Effective mass along ∇x from the ground state's density, in a tetragonal lattice with space group P4bm

In the infinite continuum, H = −∇² + (∇²√ρ)/√ρ has ground state √ρ, where

ρ = 1 − 0.35 C₁ + 0.25 C₂ − 0.25 C₃
C₁ = cos z
C₂ = sin z
C₃ = sin 2x sin y cos z − sin x sin 2y cos z

The coordinates are the phases of the reciprocal basis vectors, in which ∇² = ∂x² + ∂y² + 0.75∂z². For small k along ∇x the lowest band is φ|k|². Bound φ = m/m*, which is also a mean-field condensate's superfluid fraction at this density.

Bounds are rounded outwards (lower ones down, upper ones up). Percentages come from the printed numbers.

For periodic u, the state √ρ exp(iκ(x + u)) has energy κ²J, where J = ⟨ρ|∇(x + u)|²⟩ is a mean over the cell. The best u is exact to order κ², so φ = min J. Subdividing the cell proves 0.22 ≤ ρ ≤ 1.78, so φ ≥ 0.22. By Cauchy–Schwarz, any conserved current also gives a lower bound. A uniform one gives φ ≥ 1/⟨1/ρ⟩ ≥ 0.87, and straight streamlines (Leggett) the mean of each line's harmonic mean, φ ≥ 0.98. At fixed x, ρ averages to 1, so no u(x) improves on φ ≤ 1.

Any u has a residual r = ∇·ρ∇(x + u), and correcting it would lower J by exactly ⟨r (−∇·ρ∇)⁻¹ r⟩. Replacing ρ there by its extremes puts the minimum between J − R/0.22 and J − R/1.78, where R = ⟨r (−∇²)⁻¹ r⟩. These 24 waves are needed, with −∇²f = tf:

wave | t | mean square
f₁ = cos 2x sin y cos z | 5.75 | 1/8
f₂ = cos x sin 2y cos z | 5.75 | 1/8
f₃ = sin x cos y | 2 | 1/4
f₄ = sin 2x | 4 | 1/2
f₅ = cos 2x sin y | 5 | 1/4
f₆ = cos x sin 2y | 5 | 1/4
f₇ = sin x cos y cos 2z | 5 | 1/8
f₈ = sin 2x cos 2z | 7 | 1/4
f₉ = cos 2x sin y sin 2z | 8 | 1/8
f₁₀ = cos 2x sin y cos 2z | 8 | 1/8
f₁₁ = cos x sin 2y sin 2z | 8 | 1/8
f₁₂ = cos x sin 2y cos 2z | 8 | 1/8
f₁₃ = sin 3x cos y | 10 | 1/4
f₁₄ = sin x cos 3y | 10 | 1/4
f₁₅ = sin 3x cos y cos 2z | 13 | 1/8
f₁₆ = sin x cos 3y cos 2z | 13 | 1/8
f₁₇ = sin 4x | 16 | 1/2
f₁₈ = sin 3x cos 3y | 18 | 1/4
f₁₉ = sin 4x cos 2z | 19 | 1/4
f₂₀ = sin 4x cos 2y | 20 | 1/4
f₂₁ = sin 2x cos 4y | 20 | 1/4
f₂₂ = sin 3x cos 3y cos 2z | 21 | 1/8
f₂₃ = sin 4x cos 2y cos 2z | 23 | 1/8
f₂₄ = sin 2x cos 4y cos 2z | 23 | 1/8

∇x·∇C₁ = 0, ∇x·∇C₂ = 0 and ∇x·∇C₃ = 2 f₁ − f₂. So u = 0 has r = −0.5 f₁ + 0.25 f₂ and R = 0.5²×(1/8)/5.75 + 0.25²×(1/8)/5.75 ≈ 0.006793, giving 0.9691 ≤ φ ≤ 0.9962, which gains nothing from below. Next vary u in f₁ and f₂.

−∇·(C₁∇f₁) = (5/2) f₅ + (13/4) f₁₀
−∇·(C₂∇f₁) = (13/4) f₉
−∇·(C₃∇f₁) = (1/8) f₃ + (5/16) f₇ − (5/8) f₁₃ − (5/8) f₁₄ − (13/16) f₁₅ − (13/16) f₁₆ + f₁₇ + (9/8) f₁₈ + (19/16) f₁₉ − (5/4) f₂₀ + (21/16) f₂₂ − (23/16) f₂₃
−∇·(C₁∇f₂) = (5/2) f₆ + (13/4) f₁₂
−∇·(C₂∇f₂) = (13/4) f₁₁
−∇·(C₃∇f₂) = (1/8) f₃ − (1/4) f₄ + (5/16) f₇ − (7/16) f₈ + (5/8) f₁₃ − (5/8) f₁₄ + (13/16) f₁₅ − (13/16) f₁₆ − (9/8) f₁₈ + (5/4) f₂₁ − (21/16) f₂₂ + (23/16) f₂₄

With coefficients c₁ and c₂, J = 1 + 0.125 c₁ − 0.0625 c₂ + 0.71875 c₁² + 0.71875 c₂². Near its minimum, u = −0.087 f₁ + 0.043 f₂ has J ≈ 0.99321 and
r = 0.00025 f₁ + 0.00275 f₂ − 0.001375 f₃ − 0.0026875 f₄ − 0.076125 f₅ + 0.037625 f₆ − 0.0034375 f₇ − 0.004703125 f₈ + 0.0706875 f₉ − 0.0989625 f₁₀ − 0.0349375 f₁₁ + 0.0489125 f₁₂ + 0.0203125 f₁₃ + 0.006875 f₁₄ + 0.02640625 f₁₅ + 0.0089375 f₁₆ − 0.02175 f₁₇ − 0.0365625 f₁₈ − 0.025828125 f₁₉ + 0.0271875 f₂₀ + 0.0134375 f₂₁ − 0.04265625 f₂₂ + 0.031265625 f₂₃ + 0.015453125 f₂₄.
Then R ≈ 0.000741 (its largest parts being 39% from f₅, 21% from f₁₀ and 11% from f₉), so 0.9898 ≤ φ ≤ 0.9928. The best u has the symmetry of ∇x·∇ρ, and all such waves up to a cutoff give:

symmetrized waves in u | J ≤ | φ ≥ | φ ≤ | width/(1 − φ) | time
19 with t ≤ 5.75 | 0.9929 | 0.9908 | 0.9926 | 23% | 2 ms
43 with t ≤ 10.75 | 0.99245 | 0.99187 | 0.99238 | 6.6% | 2 ms
95 with t ≤ 18.75 | 0.99236 | 0.99206 | 0.99232 | 3.4% | 3 ms
214 with t ≤ 31.75 | 0.992270 | 0.992249 | 0.992268 | 0.25% | 5 ms
368 with t ≤ 45 | 0.9922638 | 0.9922596 | 0.9922633 | 0.048% | 10 ms

So 1.0077970 ≤ m*/m ≤ 1.0078008. Second order in ρ − 1 gives 1 − 0.006793, which is provably too high, by about 12% of 1 − φ. Along ∇z, φ lies in [0.89959, 0.89960], so that direction is heavier.

Changing the modulation gives:

ρ | second order | certified φ
1 − 0.175 C₁ + 0.125 C₂ − 0.125 C₃ | 0.99830 | [0.99825, 0.99826]
1 + 0.25 C₂ − 0.25 C₃ | 0.99321 | [0.99300, 0.99301]
1 − 0.35 C₁ − 0.25 C₃ | 0.99321 | [0.99241, 0.99243]
1 − 0.35 C₁ + 0.25 C₂ | 1 | 1